Free energy of the spin-½ anisotropic XY antiferromagnet in a field on the kagome lattice at T = 5

The infinite kagome lattice has sites A, B and C in each cell (x,y). The bonds are A–B, A–B(−1,0), A–C, A–C(0,−1), B–C, B–C(1,−1) and their translates, where a bare letter means cell 0. Each site has Pauli matrices X, Y, Z, and H is the sum of 2 XᵢXⱼ + YᵢYⱼ over bonds and −Zᵢ over sites. Bound f = −T ln tr e^(−H/T) per site.

Bounds are rounded outwards (lower ones down, upper ones up). Gaps and their scale Δ come from the printed numbers, and Δ is rounded up.

Cover the lattice with copies of a tile of N sites. The product of their Gibbs states gives Nf ≤ −T ln tr e^(−H_tile/T) + ⟨cut bonds⟩ (Gibbs–Bogoliubov). For a lower bound, put bonds related by H's symmetries in one class, and divide each coupling in the tile by the share of its class that the tiles keep. H is then the mean of that tiling's symmetric images, and as f is concave in H, Nf is at least the scaled tile's free energy.

The tile 1 = A, 2 = B, 3 = C has these levels.
even number of ↓: on ↑↑↑, ↑↓↓, ↓↑↓, ↓↓↑, [−3, 1, 1, 1; 1, 1, 3, 3; 1, 3, 1, 3; 1, 3, 3, 1] gives 2 − 2√7, −2 (×2), 2 + 2√7
odd number of ↓: on ↑↑↓, ↑↓↑, ↓↑↑, ↓↓↓, [−1, 3, 3, 1; 3, −1, 3, 1; 3, 3, −1, 1; 1, 1, 1, 3] gives −4 (×2), 2, 6
The trace is 2e^(4/5) + e^(0.66) + 2e^(2/5) + e^(−2/5) + e^(−6/5) + e^(−1.46) ≈ 10.57, and the cut bonds average zero, so f ≤ −3.9300. Scaling 1–2, 1–3, 2–3 by 2 makes the trace 2e^(7/5) + 2e^(1) + e^(0.7436) + e^(−0.3417) + e^(−2.458) + e^(−2.744) ≈ 16.511, so f ≥ −4.6734.

These are the bounds from the most compact tiles found, with times that leave out that search.
N | bonds kept | f ≥ | f ≤ | time
3 | 3 of 6 | −4.6734 | −3.9300 | 0.01 s
6 | 7 of 12 | −4.6440 | −4.0051 | 0.02 s
9 | 12 of 18 | −4.4988 | −4.0467 | 0.1 s

Now order the sites by y, then x, then letter. Give each a shield, a few earlier sites, and let h be its bonds to earlier sites plus its field. By strong subadditivity, f is at least the mean over sites of ⟨h⟩ − T[S(site and shield) − S(shield)]. Each term alone is at least −T ln λmax(R), where R is e^(−h/T) traced over the site.
A has the earlier neighbours B(−1,0), C(0,−1), and R has eigenvalues 2.040, 2.211, 2.729, 2.900. Its shield then grows by C(1,−1), C(−1,0).
B has the earlier neighbours A, C(1,−1), and R has eigenvalues 2.040, 2.211, 2.729, 2.900. Its shield then grows by C(2,−1), C(−1,0).
C has the earlier neighbours B, A, and R has eigenvalues 2.040, 2.211, 2.729, 2.900. Its shield then grows by C(−1,0), C(2,−1).
So −(5/3) ln(2.900 × 2.900 × 2.900) gives f ≥ −5.33. The Markov entropy decomposition instead minimizes that mean over density matrices that agree wherever their images under H's symmetries overlap, with shields grown to k sites. Its gap to the best tiling's f ≤ −4.0467 is given relative to Δ = 0.831, the most that the best lower bound lets f lie below −T ln 2.
k | unknown averages | f ≥ | gap/Δ | time
2 | 15 | −4.3435 | 36% | 0.2 s
3 | 101 | −4.2983 | 30% | 0.3 s
4 | 539 | −4.2962 | 30% | 2 s

These are some uncertified averages in the density matrices that attain those bounds, with a dash where none of them holds the sites.
average | k = 2 | k = 3 | k = 4
⟨XX⟩ on A, B | −0.251 | −0.242 | −0.241
⟨YY⟩ on A, B | −0.147 | −0.144 | −0.143
⟨Z⟩ on A | 0.153 | 0.155 | 0.155
⟨XX⟩ on A, C(1,−1) | 0.716 | 0.078 | 0.065
⟨XX⟩ on B(−1,0), C(1,−1) | – | −0.077 | −0.020
⟨XX⟩ on C(0,−1), C(1,−1) | – | −0.013 | −0.028
⟨XX⟩ on A, C(2,−1) | – | 0.313 | 0.068

For comparison, the high-temperature series −T ln 2 − (11/2)T⁻¹ + 6T⁻² + (187/12)T⁻³ is no bound. It is set beside the bounds on f here.
T | k = 3 ≥ | tiles ≤ | series
20 | −14.123 | −14.043 | −14.121
10 | −7.416 | −7.269 | −7.406
5 | −4.299 | −4.046 | −4.201
5/2 | −2.977 | −2.601 | −1.976
5/4 | −2.462 | −1.980 | 6.552